Density-matrix bounds for thioformamide (H₂NCHS) as the C–N bond stretches, (8e, 7o)

The model geometry is planar Cs, with these bond lengths in Å: C–N 1.34; C–S 1.64; N–H1 1.01; N–H2 1.01; C–H3 1.10. Angles: S–C–N 126°, H1–N–C 122°, H2–N–C 119°, H3–C–N 112°. Dihedral: H1–N–C–S 180°. From there C–N is set to r = 1.1, 1.34, 1.6, 1.9 and 2.3 Å, the pieces moving rigidly. At each point H is the Coulomb Hamiltonian of 8 electrons in the 7 natural orbitals of a ¹A′ CASSCF/def2-SVP solution, with 12 inner orbitals (11 a′, 1 a″) kept full. This finite model is defined by its integrals in double precision, and its lower bounds say nothing about the continuum.

Orbitals at 1.34 Å (Cs labels; main atomic weights):
1 (a″): π(C–S); S 3p 69%, C 2p 29%
2 (a′): σ(C–N, N–H2); N 2p 29%, N 2s 29%, C 2p 23%
3 (a′): σ(C–N, N–H2); N 2p 59%, H2 1s 26%
4 (a″): mixed π; N 2p 82%, C 2p 11%
5 (a″): π*(C–N, C–S); C 2p 47%, S 3p 16%, non-valence 20%
6 (a′): σ*(N–H2); H2 1s 58%, N 2p 22%
7 (a′): σ*(C–N); C 2p 33%, N 2p 26%, C 2s 21%

E(r) is H's lowest singlet eigenvalue, in millihartree (mEh) from −491.387 hartree. The correlation energy will mean its depth below the restricted Hartree–Fock solution of H that is reached from Φ, the closed-shell determinant of these orbitals with most weight in that state. How do the lower bounds hold up along this path, and do MP2 or coupled cluster fall below them?

Energy bounds are rounded outwards (lower ones down, upper ones up), and MP2, CCSD and CCSD(T) energies towards E. The bounds' gaps, and the percentages that follow, come from the printed numbers.

⟨H⟩ is linear in the one- and two-electron density matrices (the moments), so its minimum under conditions that every state obeys is a lower bound, here certified in interval arithmetic. The minimizing moments are called the optimum. With annihilators a, occupations n = a†a and their total N, ⟨B†B⟩ ≥ 0 for any linear combination B of monomials aa (D), a†a† (Q) or a†a (G). For aaa (T1) or a†aa (T2), the three-electron terms cancel in ⟨B†B + BB†⟩ ≥ 0. The moments are spin-invariant, and obey the sum rules ⟨X(N − 8)⟩ = ⟨XS_z⟩ = 0 for X = 1 or a†a.

Full CI gives the trial state Ψ (¹A′), which is numerically exact, so the gaps below are the lower bounds' own slack.
r | natural occupations | weight of Φ | correlation energy | E ≤
1.1 Å | 2.00 1.99 1.98 1.98 0.03 0.02 0.01 | 0.97 | 67.5 | 17.409
1.34 Å | 2.00 1.98 1.98 1.97 0.04 0.02 0.02 | 0.96 | 78.6 | −79.256
1.6 Å | 1.99 1.98 1.96 1.96 0.05 0.04 0.02 | 0.95 | 88.4 | −41.287
1.9 Å | 1.98 1.98 1.93 1.92 0.10 0.08 0.02 | 0.90 | 97.9 | 29.754
2.3 Å | 1.98 1.98 1.89 1.81 0.19 0.13 0.02 | 0.84 | 120 | 102.248

Lower bounds, with each gap as a share of the correlation energy:
r | DQ | DQG | DQG+T1 | DQG+T1+T2
1.1 Å | −226 (361%) | 14.04 (5.0%) | 16.367 (1.5%) | 17.288 (0.18%)
1.34 Å | −383 (386%) | −83.70 (5.7%) | −80.825 (2.0%) | −79.475 (0.28%)
1.6 Å | −397 (402%) | −47.24 (6.7%) | −43.66 (2.7%) | −41.681 (0.45%)
1.9 Å | −529 (571%) | 22.15 (7.8%) | 26.95 (2.9%) | 29.244 (0.52%)
2.3 Å | −685 (656%) | 93.72 (7.1%) | 99.51 (2.3%) | 101.812 (0.36%)
mean seconds | 0.09 | 0.2 | 0.4 | 2.2

Next is the DQG optimum, uncertified. An eigenvalue is the least value of a condition's mean square over B with coefficients of norm 1 (– if above −10⁻⁵).
r | DQG gap | largest difference from Ψ's occupations | T1 eigenvalue | T2 eigenvalue | gap closed by T1
1.1 Å | 3.369 | 0.0023 | −0.0025 | −0.0034 | 69%
1.34 Å | 4.444 | 0.0042 | −0.0039 | −0.0051 | 65%
1.6 Å | 5.953 | 0.0060 | −0.0048 | −0.0063 | 60%
1.9 Å | 7.604 | 0.013 | −0.0079 | −0.012 | 63%
2.3 Å | 8.528 | 0.030 | −0.015 | −0.023 | 68%

At 1.34 Å, Ψ has the leading weights |2222000⟩ 0.963, |2220200⟩ 0.0088, |2121101⟩ 0.0044 (digits are occupations of that point's natural orbitals, in order). The DQG optimum violates T2, for example on orbitals 2, 3 [σ(C–N, N–H2)], 5 [π*(C–N, C–S)] and 6 [σ*(N–H2)]. Take B₁ = a†₅↓a₆↑a₂↑ and B₂ = a†₅↓a₆↑a₃↑ (braces are anticommutators).
rounded mean of | Ψ | DQG
{B₁†, B₁} = n₂↑(1−n₅↓)n₆↑ + (1−n₂↑)n₅↓(1−n₆↑) = n₅↓ − n₂↑n₅↓ + n₂↑n₆↑ − n₅↓n₆↑ | 0.0074 | 0.0054
{B₂†, B₂} = n₃↑(1−n₅↓)n₆↑ + (1−n₃↑)n₅↓(1−n₆↑) | 0.0034 | 0.0011
{B₁†, B₂} = [(1−n₅↓)n₆↑ − n₅↓(1−n₆↑)]a†₂↑a₃↑ = −(n₅↓ − n₆↑)a†₂↑a₃↑ | 0.0046 | 0.0040
In the last column the cross term's size exceeds the Cauchy–Schwarz limit √(0.0054×0.0011) = 0.0024. For B = B₁ − 2B₂, ⟨B†B + BB†⟩ = 0.0054 + 4×0.0011 − 4×0.0040 = −0.0062, against 0.0026 in Ψ. Alone, this 2×2 block gives E ≥ −83.59, closing 2.5% of the gap.

That optimum also violates T1, for example on orbitals 2, 3 [σ(C–N, N–H2)], 6 [σ*(N–H2)] and 7 [σ*(C–N)]. Take B₁ = a₇↑a₂↓a₂↑, B₂ = a₇↑a₃↑a₂↓ and B₃ = a₆↓a₃↑a₂↑.
rounded mean of | Ψ | DQG
{B₁†, B₁} = n₂↑n₂↓n₇↑ + (1−n₂↑)(1−n₂↓)(1−n₇↑) = 1 − n₂↑ − n₂↓ − n₇↑ + n₂↑n₂↓ + n₂↑n₇↑ + n₂↓n₇↑ | 0.0038 | 0.0036
{B₂†, B₂} = n₂↓n₃↑n₇↑ + (1−n₂↓)(1−n₃↑)(1−n₇↑) | 0.0046 | 0.0032
{B₃†, B₃} = n₂↑n₃↑n₆↓ + (1−n₂↑)(1−n₃↑)(1−n₆↓) | 0.0026 | 0.0020
{B₁†, B₂} = −[n₂↓n₇↑ − (1−n₂↓)(1−n₇↑)]a†₂↑a₃↑ = (1 − n₂↓ − n₇↑)a†₂↑a₃↑ | 0.0038 | 0.0037
{B₁†, B₃} = [n₂↑ + (1−n₂↑)]a†₂↓a†₇↑a₆↓a₃↑ = a†₂↓a†₇↑a₆↓a₃↑ | 0.0016 | 0.0030
{B₂†, B₃} = [n₃↑ + (1−n₃↑)]a†₂↓a†₇↑a₆↓a₂↑ = a†₂↓a†₇↑a₆↓a₂↑ | 0.0019 | 0.0009
For B = B₁ − B₂ − B₃, the last column gives ⟨B†B + BB†⟩ = 0.0036 + 0.0032 + 0.0020 − 2×0.0037 − 2×0.0030 + 2×0.0009 = −0.0028, against 0.0040 in Ψ. Alone, this 3×3 block gives E ≥ −83.61, closing 2.0% of the gap.

At 2.3 Å, where the DQG gap is largest in mEh, Ψ has the leading weights |2222000⟩ 0.838, |2220200⟩ 0.078, |2202020⟩ 0.048. The DQG optimum violates T2, for example on orbitals 3 [π(C–S)], 4 [σ(C–N)], 5 [σ*(C–N)] and 6 [π*(C–S)]. Take B₁ = a†₅↓a₆↓a₆↑ and B₂ = a†₄↑a₆↑a₃↑.
rounded mean of | Ψ | DQG
{B₁†, B₁} = (1−n₅↓)n₆↑n₆↓ + n₅↓(1−n₆↑)(1−n₆↓) = n₅↓ − n₅↓n₆↑ − n₅↓n₆↓ + n₆↑n₆↓ | 0.130 | 0.126
{B₂†, B₂} = n₃↑(1−n₄↑)n₆↑ + (1−n₃↑)n₄↑(1−n₆↑) | 0.007 | 0.001
{B₁†, B₂} = −[n₆↑ + (1−n₆↑)]a†₄↑a†₆↓a₅↓a₃↑ = −a†₄↑a†₆↓a₅↓a₃↑ | −0.021 | −0.034
In the last column the cross term's size exceeds the Cauchy–Schwarz limit √(0.126×0.001) = 0.011. For B = B₁ + 3B₂, ⟨B†B + BB†⟩ = 0.126 + 9×0.001 − 6×0.034 = −0.069, against 0.067 in Ψ. Alone, this 2×2 block gives E ≥ 94.46, closing 8.7% of the gap.

That optimum also violates T1, for example on orbitals 3 [π(C–S)], 4 [σ(C–N)], 5 [σ*(C–N)] and 6 [π*(C–S)]. Take B₁ = a₅↓a₅↑a₃↑ and B₂ = a₆↓a₅↑a₄↑.
rounded mean of | Ψ | DQG
{B₁†, B₁} = n₃↑n₅↑n₅↓ + (1−n₃↑)(1−n₅↑)(1−n₅↓) = 1 − n₃↑ − n₅↑ − n₅↓ + n₃↑n₅↑ + n₃↑n₅↓ + n₅↑n₅↓ | 0.130 | 0.118
{B₂†, B₂} = n₄↑n₅↑n₆↓ + (1−n₄↑)(1−n₅↑)(1−n₆↓) | 0.004 | 0.005
{B₁†, B₂} = [n₅↑ + (1−n₅↑)]a†₃↑a†₅↓a₆↓a₄↑ = a†₃↑a†₅↓a₆↓a₄↑ | 0.021 | 0.034
In the last column the cross term's size exceeds the Cauchy–Schwarz limit √(0.118×0.005) = 0.024. For B = B₁ − 3B₂, ⟨B†B + BB†⟩ = 0.118 + 9×0.005 − 6×0.034 = −0.041, against 0.040 in Ψ. Alone, this 2×2 block gives E ≥ 93.83, closing 1.3% of the gap.

MP2, CCSD (iterated from the CISD amplitudes) and CCSD(T) are floating-point values for the same H, on the restricted Hartree–Fock solution that Φ relaxes to.
r | HOMO–LUMO gap (hartree) | MP2 | CCSD | CCSD(T)
1.1 Å | 0.81 | 27.3 | 17.66 | 17.551
1.34 Å | 0.73 | −68.0 | −78.67 | −79.00
1.6 Å | 0.63 | −26.8 | −39.94 | −40.91
1.9 Å | 0.46 | 60.5 | 31.73 | 30.44
2.3 Å | 0.44 | 147.3 | 104.03 | 103.21
All the values shown lie above the upper bounds, and so above E.

One point's lower bound and another's upper bound enclose E(2.3 Å) − E(1.34 Å), which the trial energies put at 181.504.
conditions | at least | at most | width over that
DQG | 93.72 − (−79.256) = 172.976 | 102.248 − (−83.70) = 185.948 | 7.1%
DQG+T1 | 99.51 − (−79.256) = 178.766 | 102.248 − (−80.825) = 183.073 | 2.4%
DQG+T1+T2 | 101.812 − (−79.256) = 181.068 | 102.248 − (−79.475) = 181.723 | 0.36%
DQG proves that 1.34 Å is the lowest of these points in this orbital space, whereas DQ cannot rule out 1.1 Å, 1.6 Å, 1.9 Å or 2.3 Å.